Which solvable potential comes closest to a sum of two powers?

In the continuum in three dimensions, H = −∇² + V(r) (ħ = 1, mass ½), with V(r) = r^(3/2) + r. With n radial nodes, bound the levels (n = 0, ℓ = 0), (n = 0, ℓ = 1), (n = 1, ℓ = 0) and (n = 2, ℓ = 0) by pointwise comparison with solvable potentials. Errors, in brackets, are relative to the kinetic energy.

Bounds are rounded outwards (lower ones down, upper ones up). Errors and the gap come from the printed numbers.

Let U be V plus the centrifugal term. If U − W ≥ c everywhere, min–max puts each level above c plus W's level, and U − W ≤ c puts it below. Each c is proved in interval arithmetic, for rounded parameters. Only some of the forms tried are listed. On each side the last is the best, leaving aside any that barely improves on a simpler one. Errors are measured from the middle of the node count's interval.

For n = 0, ℓ = 0, U = r^(3/2) + r, and a validated node count gives 3.9010 < E < 3.9011, with a kinetic energy near 1.51.
- The Coulomb form, W = s(s − 1)/r² − b/r, has the level −b²/(2n + 2s)². With s = 1 and b = 2.15: W = −2.15/r and U − W ≥ 4.138, tightest at r ≈ 0.94. Adding −(2.15/2)² ≈ −1.156 gives E ≥ 2.98 (61%).
- The Pöschl–Teller form, W = α²s(s − 1)/sinh²(αr) − α²b(b + 1) sech²(αr), has the level −α²(b − s − 2n)² if b > s + 2n. With α = 0.42, s = 0.97 and b = 6.61: W = −0.00513324/sinh²(0.42r) − 8.87329044 sech²(0.42r) and U − W ≥ 9.4566, tightest at r ≈ 0.44 and 1.6. Adding −(0.42·5.64)² ≈ −5.6112 gives E ≥ 3.845 (3.7%).
- From below, the search found no gain from moving s away from 1 in the Coulomb form.
- The oscillator form, W = s(s − 1)/r² + b²r², has the level b(4n + 2s + 1). With s = 1 and b = 1.05: W = 1.1025r² and U − W ≤ 0.927, tightest at r ≈ 1.2. Adding 1.05·3 ≈ 3.150 gives E ≤ 4.08 (12%).
- From above, the search found no gain from moving s away from 1 in the oscillator form.
The gap is 16%. This is how far the two best curves lie from U:
r | 0.29 | 0.61 | 1.1 | 1.6 | 2.3
probability inside r | 2% | 15% | 52% | 84% | 98%
Pöschl–Teller, below | 0.077 | 0.022 | 0.039 | 0.0002 | 0.258
oscillator, above | 0.574 | 0.251 | 0.007 | 0.126 | 0.971

For n = 0, ℓ = 1, U = r^(3/2) + r + 2/r², and a validated node count gives 5.9043 < E < 5.9044, with a kinetic energy near 2.31.
- Coulomb, with s = 2 and b = 5.66: W = 2/r² − 5.66/r and U − W ≥ 7.097, tightest at r ≈ 1.4. Adding −(5.66/4)² ≈ −2.002 gives E ≥ 5.09 (35%).
- Pöschl–Teller, with α = 0.28, s = 1.94 and b = 13.2: W = 0.14297024/sinh²(0.28r) − 14.695296 sech²(0.28r) and U − W ≥ 15.8182, tightest at r ≈ 0.86 and 2.1. Adding −(0.28·11.26)² ≈ −9.9401 gives E ≥ 5.878 (1.1%).
- Oscillator, with s = 2 and b = 0.95: W = 2/r² + 0.9025r² and U − W ≤ 1.314, tightest at r ≈ 1.6. Adding 0.95·5 ≈ 4.750 gives E ≤ 6.07 (7.2%).
- The trigonometric Rosen–Morse form, W = s(s − 1)α²/sin²(αr) − bα cot(αr), has the level −b²/(2n + 2s)² + α²(n + s)² inside a wall at π/α. With α = 0.72, s = 2.6 and b = 5.64: W = 2.156544/sin²(0.72r) − 4.0608 cot(0.72r) and U − W ≤ 3.672, tightest at r ≈ 0.96 and 2.1. Adding 1.872² − (5.64/5.2)² ≈ 2.3280 gives E ≤ 6.000 (4.1%).

For n = 1, ℓ = 0, U = r^(3/2) + r, and a validated node count gives 7.5293 < E < 7.5294, with a kinetic energy near 2.96.
- Pöschl–Teller, with α = 0.3, s = 0.97 and b = 12.2: W = −0.002619/sinh²(0.3r) − 14.4936 sech²(0.3r) and U − W ≥ 15.0999, tightest at r ≈ 2.4. Adding −(0.3·9.23)² ≈ −7.6674 gives E ≥ 7.432 (3.3%).
- Trigonometric Rosen–Morse, with α = 0.78, s = 1.61 and b = 4.09: W = 0.59750964/sin²(0.78r) − 3.1902 cot(0.78r) and U − W ≤ 4.49, tightest at r ≈ 0.52 and 2.5. Adding 2.0358² − (4.09/5.22)² ≈ 3.531 gives E ≤ 8.03 (17%).
- Oscillator, with s = 1 and b = 0.882: W = 0.777924r² and U − W ≤ 1.717, tightest at r ≈ 2.0. Adding 0.882·7 ≈ 6.174 gives E ≤ 7.90 (13%).

For n = 2, ℓ = 0, U = r^(3/2) + r, and a validated node count gives 10.754 < E < 10.755, with a kinetic energy near 4.26.
- Pöschl–Teller, with α = 0.23, s = 0.96 and b = 19.4: W = −0.00203136/sinh²(0.23r) − 20.935704 sech²(0.23r) and U − W ≥ 21.639, tightest at r ≈ 0.42 and 3.2. Adding −(0.23·14.44)² ≈ −11.030 gives E ≥ 10.60 (3.6%).
- Trigonometric Rosen–Morse, with α = 0.62, s = 1.93 and b = 6.59: W = 0.68995956/sin²(0.62r) − 4.0858 cot(0.62r) and U − W ≤ 6.321, tightest at r ≈ 0.58 and 3.3. Adding 2.4366² − (6.59/7.86)² ≈ 5.234 gives E ≤ 11.56 (19%).
- Oscillator, with s = 1 and b = 0.808: W = 0.652864r² and U − W ≤ 2.38, tightest at r ≈ 2.6. Adding 0.808·11 ≈ 8.888 gives E ≤ 11.27 (12%).

By these comparisons, the step from (n = 0, ℓ = 1) up to (n = 1, ℓ = 0) is between 1.43 and 2.03, which proves their order.